Bounds on the spin states of two spin-1 ions joined by a ligand at 120°

The cluster has six orbitals and eight electrons, with model parameters in eV:
- ions A and B: orbitals d₁ and d₂ at ε = −4.4; U = 4, J = 0.8
- ligand L: orbitals x and y at ε = −6; U = 3, J = 0.6
Each atom has Σ εᵢnᵢ + U Σ nᵢ↑nᵢ↓, plus Kanamori's (U − 5J/2)nᵢnⱼ − 2J Sᵢ·Sⱼ + J(c†ᵢ↑c†ᵢ↓cⱼ↓cⱼ↑ + h.c.) for each pair of its orbitals. The hopping −t Σσ (c†ᵢσ cⱼσ + h.c.) has t = 1.3 for A(d₁)–L(x); t = −1.3 for B(d₁)–L(x); t = 0.75 for A(d₁)–L(y) and B(d₁)–L(y).

E(S) is this finite model's lowest energy with total spin S, measured from −26.4 eV, the rounded minimum without hopping. Which spin is lowest, and how much of the Hilbert space does a proof need?

Bounds are rounded outwards (lower ones down, upper ones up, after a tiny safety margin that can shift even round values). Unless stated otherwise, differences and percentages come from the printed numbers.

Write n(s) for an atom with n electrons and spin s. The atomic multiplets used below are
- A and B: 1(1/2) at −4.4; 2(1) at −7.2; 2(0) at −5.6; 3(1/2) at −5.2
- L: 2(1) at −10.8; 2(0) at −9.6 and −8.4; 3(1/2) at −12; 4(0) at −12

Sort the states of spin S into classes by the multiplet on each atom, merging classes that differ by a symmetry of the bond pattern. If a state's parts have lengths xₖ, then ⟨H⟩ ≥ Σ fₖxₖ² − 2Σ τₖₗxₖxₗ, where fₖ is class k's atomic energy and τₖₗ, for l < k, is the norm of the hopping between two classes. So this comparison matrix's lowest eigenvalue bounds E(S) from below. H also conserves the parity of the electron count in each of {A(d₁), L(x), L(y), B(d₁)}, A(d₂) and B(d₂), so each parity sector can have its own matrix, and E(S) is at least the least of their bounds. Numerically a lowest state lies in (even, odd, odd) for S = 0, 1 and 2. There the matrix has eight classes for S = 0, eight classes for S = 1 and three classes for S = 2.

class | A L B | f | τ to earlier rows, S = 0 | τ to earlier rows, S = 1 | τ to earlier rows, S = 2 | x² at the bound, S = 0 | true weight
1 | 2(1) 4(0) 2(1) | 0 | – | – | – | 0.466 | 0.599
2 | 2(1) 4(0) 2(0) | 1.6 | no such state | – | no such state | – | –
3 | 3(1/2) 3(1/2) 2(1) | 2 | 2.12 to 1 | 2.12 to 1, 1.50 to 2 | 2.12 to 1 | 0.400 | 0.355
4 | 2(0) 4(0) 2(0) | 3.2 | – | no such state | no such state | 0.005 | 0.0002
5 | 3(1/2) 3(1/2) 2(0) | 3.6 | 2.12 to 4 | 1.50 to 2 | no such state | 0.027 | 0.003
6 | 3(1/2) 4(0) 1(1/2) | 4.8 | 1.84 to 3, 1.06 to 5 | 1.84 to 3, 1.06 to 5 | no such state | 0.039 | 0.013
7 | 3(1/2) 2(1) 3(1/2) | 5.2 | 1.06 to 3, 1.84 to 5 | 1.84 to 3, 1.50 to 5 | 2.12 to 3 | 0.018 | 0.005
8 | 3(1/2) 2(0) 3(1/2) | 6.4 | 1.84 to 3, 1.06 to 5 | 1.84 to 3, 1.06 to 5 | no such state | 0.026 | 0.019
9 | 3(1/2) 2(0) 3(1/2) | 7.6 | 1.84 to 3, 1.06 to 5 | 1.84 to 3, 1.06 to 5 | no such state | 0.019 | 0.006

With their entries unrounded, the matrices' lowest eigenvalues are at least −1.967, −2.494 and −1.559. Next, keep all states below a cut in f. Alone they give an upper bound. Keeping their coupling to the rest, whose own block is replaced by floors from its comparison matrix, gives a lower bound. For S = 0 the cuts keep 1, 9, 53 and 84 of 105 states. The last row is a verified diagonalization, and the others took 0.4 s in all.

method | E(0) | E(1) | E(2)
classes by charge alone | ≥ −3.144 | ≥ −2.683 | ≥ −1.652
classes by multiplet | ≥ −2.409 | ≥ −3.266 | ≥ −1.652
classes by multiplet and parity | ≥ −1.967 | ≥ −2.494 | ≥ −1.559
cut at 1 eV | [−1.967, 0.001] | [−2.494, 0.001] | [−1.559, 0.001]
cut at 3 eV | [−1.967, −1.346] | [−1.771, −1.346] | [−1.511, −1.346]
cut at 6 eV | [−1.622, −1.433] | [−1.590, −1.461] | [−1.511, −1.510]
cut at 10 eV | [−1.622, −1.621] | [−1.590, −1.589] | [−1.511, −1.510]
all states | [−1.6214, −1.6213] | [−1.5893, −1.5892] | [−1.5107, −1.5106]

For S = 0 the multiplet bound in the sector shown misses the last row's upper end by 0.3457 eV, or 21% of |E(0)|, which measures the gain from hopping. Making the true state's couplings between classes all negative accounts for 1% of the unrounded slack; that part is interference around loops of classes. Finer classes needn't help: for S = 1, splitting the charge classes by multiplet lowers the bound. The ground state is a singlet, and the triplet is 32.0 to 32.2 meV higher. Given its upper bound, the rows down to the cut at 6 eV already exclude the other spins shown. Comparing the bounds by multiplet and parity with each other would wrongly favour S = 1. Successive intervals from S = 0 are in the ratio 1 : 2.45, where a Heisenberg coupling gives 1 : 2 and pure double exchange gives equal ones.

With every hopping scaled, the bound by multiplet and parity and a numerical eigenvector give these brackets.

factor | E(0) | E(1) | E(2) | width/|E(0)|
0.25 | [−0.1393, −0.1356] | [−0.147, −0.135] | [−0.13521, −0.13442] | 2.7%
0.5 | [−0.541, −0.497] | [−0.637, −0.492] | [−0.4912, −0.4830] | 8.9%
1.5 | [−3.887, −3.034] | [−4.888, −2.967] | [−2.836, −2.734] | 28%
2 | [−6.448, −5.029] | [−7.819, −4.933] | [−4.204, −4.044] | 28%